Testing seven moments of four fermion modes

The c are fermion operators, and n = c†c. Does any state have these means?
  (a) ⟨n₁⟩ = 0.3, ⟨n₃⟩ = 0.2, ⟨n₄⟩ = 0.9, ⟨n₁n₄⟩ = 0, ⟨n₂n₃⟩ = 0, ⟨n₁c†₂c₃⟩ = −0.18, ⟨n₄c†₂c₃⟩ = 0.42
  (b) ⟨n₁⟩ = 0.9, ⟨n₃⟩ = 0.3, ⟨n₄⟩ = 0.3, ⟨n₁n₄⟩ = 0.05, ⟨n₂n₃⟩ = 0.05, ⟨n₁c†₂c₃⟩ = −0.4, ⟨n₄c†₂c₃⟩ = −0.2
  (c) ⟨n₁⟩ = 0.72, ⟨n₃⟩ = 0.18, ⟨n₄⟩ = 0.52, ⟨n₁n₄⟩ = 0.32, ⟨n₂n₃⟩ = 0.08, ⟨n₁c†₂c₃⟩ = −0.16, ⟨n₄c†₂c₃⟩ = 0.06
  (d) ⟨n₁⟩ = 0.1, ⟨n₃⟩ = 0.9, ⟨n₄⟩ = 0.5, ⟨n₁n₄⟩ = 0.05, ⟨n₂n₃⟩ = 0.45, ⟨n₁c†₂c₃⟩ = 0, ⟨n₄c†₂c₃⟩ = 0

(a) For A = x₁·n₁ + x₂·c†₂c₃ + x₃·n₄ with real x, every state has ⟨A†A⟩ = xᵀMx ≥ 0 (the G condition). Here Mᵢⱼ is the real part of ⟨Oᵢ†Oⱼ⟩, for the operators O in A. The given means are real, so the adjoint of each operator has the same mean:
  M₁₁ = ⟨n₁⟩; M₁₂ = ⟨n₁c†₂c₃⟩; M₁₃ = ⟨n₁n₄⟩
  M₂₂ = ⟨n₃⟩ − ⟨n₂n₃⟩; M₂₃ = ⟨n₄c†₂c₃⟩
  M₃₃ = ⟨n₄⟩
With the given numbers, M = [[0.3, −0.18, 0], [−0.18, 0.2, 0.42], [0, 0.42, 0.9]]. No principal 2 × 2 minor is negative. Completing squares,
  50xᵀMx = (3/5)(5x₁ − 3x₂)² + (1/5)(7x₂ + 15x₃)² − (26/5)x₂².

The squared forms are independent, so a negative coefficient makes xᵀMx negative for some x, and no state has these means. For example, A = n₁ − n₄ + 2c†₂c₃ demands ⟨n₁⟩ + 4⟨n₃⟩ + ⟨n₄⟩ − 2⟨n₁n₄⟩ − 4⟨n₂n₃⟩ + 4⟨n₁c†₂c₃⟩ − 4⟨n₄c†₂c₃⟩ ≥ 0, but 0.3 + 4·0.2 + 0.9 + 4·(−0.18) − 4·0.42 = −0.4.

(b) With the given numbers, M = [[0.9, −0.4, 0.05], [−0.4, 0.25, −0.2], [0.05, −0.2, 0.3]]. Completing squares,
  20xᵀMx = (1/5)(−8x₁ + 5x₂ − 4x₃)² + (1/70)(−27x₁ + 14x₃)² − (73/14)x₁².

No state has these means: A = n₁ + n₄ + 2c†₂c₃ demands ⟨n₁⟩ + 4⟨n₃⟩ + ⟨n₄⟩ + 2⟨n₁n₄⟩ − 4⟨n₂n₃⟩ + 4⟨n₁c†₂c₃⟩ + 4⟨n₄c†₂c₃⟩ ≥ 0, but 0.9 + 4·0.3 + 0.3 + 2·0.05 − 4·0.05 + 4·(−0.4) + 4·(−0.2) = −0.1.

(c) With the given numbers, M = [[0.72, −0.16, 0.32], [−0.16, 0.1, 0.06], [0.32, 0.06, 0.52]]. Completing squares,
  50xᵀMx = (1/5)(−8x₁ + 5x₂ + 3x₃)² + (4/145)(29x₁ + 26x₃)² + (161/29)x₃².

No square has a negative coefficient, which proves nothing by itself. But the means are those of 4|1100⟩ − 2|1010⟩ + 4|1001⟩ + 2|0110⟩ + 3|0101⟩ + |0011⟩ (created in the order of the modes), of squared norm 50.

(d) With the given numbers, M = [[0.1, 0, 0.05], [0, 0.45, 0], [0.05, 0, 0.5]]. Completing squares,
  20xᵀMx = 9x₂² + (1/2)(2x₁ + x₃)² + (19/2)x₃².

The means pass, and are those of −|1100⟩ + |1001⟩ + 3|0110⟩ + 3|0011⟩, of squared norm 20.